²⁹Si in the d5/2–s1/2–d3/2 shell model with a surface delta force, spin 9/2

²⁹Si is modelled as six protons and seven neutrons outside an inert ¹⁶O core, in the finite basis of the orbits 0d5/2, 1s1/2 and 0d3/2 at ε = 0, 0.9 and 5.1 MeV. They interact only through the surface delta force −4πA δ(Ω₁₂), with all radial integrals set to 1 and A = 0.7 MeV for pairs of isospin 0 and 1 MeV for isospin 1. Bound E, the lowest of the 12,240 levels with spin I = 9/2.

Bounds are rounded outwards (lower ones down, upper ones up). Gaps come from the printed numbers, and each set of other percentages is rounded to sum to 100%, counting any unlisted rest.

Diagonal elements of the interaction V, in MeV:
d5/2–d5/2, J = 0…5: −3.00, −1.14, −0.69, −0.64, −0.29, −1.00
d5/2–s1/2, J = 2, 3: −0.56, −1.40 (T = 0) and −1.20, 0 (T = 1)
d5/2–d3/2, J = 1…4: −2.52, −1.00, −0.52, −1.00 (T = 0) and 0, −0.34, 0, −1.14 (T = 1)
s1/2–s1/2, J = 0, 1: −1.00, −0.70
s1/2–d3/2, J = 1, 2: −1.40, −0.84 (T = 0) and 0, −0.80 (T = 1)
d3/2–d3/2, J = 0…3: −2.00, −0.84, −0.40, −0.84
Between J = 0 pairs in d5/2, s1/2, d3/2, V ≈ [−3.00, −1.73, −2.45; −1.73, −1.00, −1.41; −2.45, −1.41, −2.00].

Average over all determinants of protons (d5/2)⁶, neutrons (d5/2)⁶ (s1/2)¹. Pair counts times means of the unrounded V, isospin 0 then 1, are 21·(−0.900) + 45·(−0.600) for d5/2–d5/2 and 3·(−1.050) + 9·(−0.500) for d5/2–s1/2. With Σε = 0.9, this centroid, taken without regard to spin, is −52.65.

H is the sum over 78 pairs of V + (ε₁ + ε₂)/12, whose lowest eigenvalues, with their (J, T), are at least −5.716 (0, 1), −3.905 (1, 0), −3.167 (2, 1) and −2.294 (3, 0). So E ≥ 78·(−5.716) ≥ −445.85. By Sasaki's bound one pair state holds at most (13 − 1)/2 = 6 pairs, so filling the multiplets gives E ≥ 18·(−5.716) + 18·(−3.905) + 42·(−3.167) ≥ −306.20.

Minimizing ⟨H⟩ over two-body density matrices that obey necessary conditions gives a lower bound. Coupled to good angular momentum, the matrix has 63 entries, with ⟨I²⟩ = 99/4 (which fixes the spin only on average) and ⟨T²⟩ ≥ 3/4. D, Q and G require ⟨O†O⟩ ≥ 0 for O = aa, a†a† and a†a, and T1 and T2 require ⟨O†O + OO†⟩ ≥ 0 for a†a†a† and a†a†a, in blocks labelled by the rank and isospin of O. Where a row's optimum clearly violates a block not yet imposed, one is named.
conditions | blocks, largest size | E ≥ | gap | violated eigenvalue | time
D | 10, 5 | −282.10 | 4262% | G(1, 0): −8.8 | 20 ms
DQ | 20, 5 | −203.00 | 2758% | G(1, 0): −4.5 | 30 ms
DG | 22, 8 | −68.99 | 211% | Q(3, 0): −0.14 | 50 ms
DQG | 32, 8 | −68.53 | 202% | T2(3/2, 1/2): −0.21 | 60 ms
+T1 | 45, 22 | −67.54 | 183% | T2(3/2, 1/2): −0.16 | 0.1 s
+T2 | 60, 66 | −63.47 | 106% | – | 0.8 s
From above, diagonalization (37,971 states, 4 s) gives −57.91. So −63.47 ≤ E ≤ −57.91 MeV, with the lower bound from the +T2 row, whose own certificate isn't printed. Gaps to that upper bound are shares of 5.26 MeV, the trial state's gain below the centroid.

In the trial state, the DQG certificate's squares make up its gap of 10.62 MeV (G 95%, Q 5%, D under 1%). Of its 12 G blocks, these matter most. Listed, from unrounded values, are the lowest eigenvalue at the DQ optimum, the MeV lost if the block is dropped, its squares' value in the trial state, and the main transitions in its leading square.
block | eigenvalue | loss | value | transitions
(1, 0) | −4.50 | 18 | 0.91 | 43% d3/2→d5/2, 26% d3/2→d3/2, 11% s1/2→s1/2
(1, 1) | −2.09 | 6.9 | 1.80 | 48% d3/2→d5/2, 26% d5/2→d5/2, 9% s1/2→s1/2
(2, 1) | −1.02 | 4.8 | 1.47 | 29% s1/2→d5/2, 27% d3/2→s1/2, 25% d3/2→d5/2
(3, 0) | −3.56 | 4.6 | 2.07 | 28% d5/2→s1/2, 28% s1/2→d5/2, 27% d5/2→d5/2
(2, 0) | −4.00 | 2.8 | 1.41 | 36% d3/2→d5/2, 22% d3/2→s1/2, 13% s1/2→d3/2
(3, 1) | −0.89 | 0.96 | 1.75 | 32% d5/2→d5/2, 23% s1/2→d5/2, 22% d5/2→s1/2
(4, 0) | −1.91 | 0.41 | 0.56 | 76% d3/2→d5/2, 24% d5/2→d3/2

The orbits' occupations (uncertified), and the number of pairs in the fullest J = 0 isotriplet:
optimum | d5/2 | s1/2 | d3/2 | pairs
DQ | 6.50 | 2.00 | 4.50 | 34.52
DQG | 8.03 | 2.59 | 2.39 | 3.99
+T1 | 8.16 | 2.58 | 2.26 | 4.00
+T2 | 8.66 | 2.83 | 1.51 | 2.86
diagonalization | 8.88 | 2.78 | 1.33 | 2.06

With ⟨H⟩ ≤ −57.91 added, the last rung proves that the lowest state has, on average, 6.44 to 10.89 nucleons in d5/2, 0.52 to 3.97 in s1/2 and 0.12 to 3.77 in d3/2. So d5/2 holds at least 1.11 fewer than the 12 of simple filling.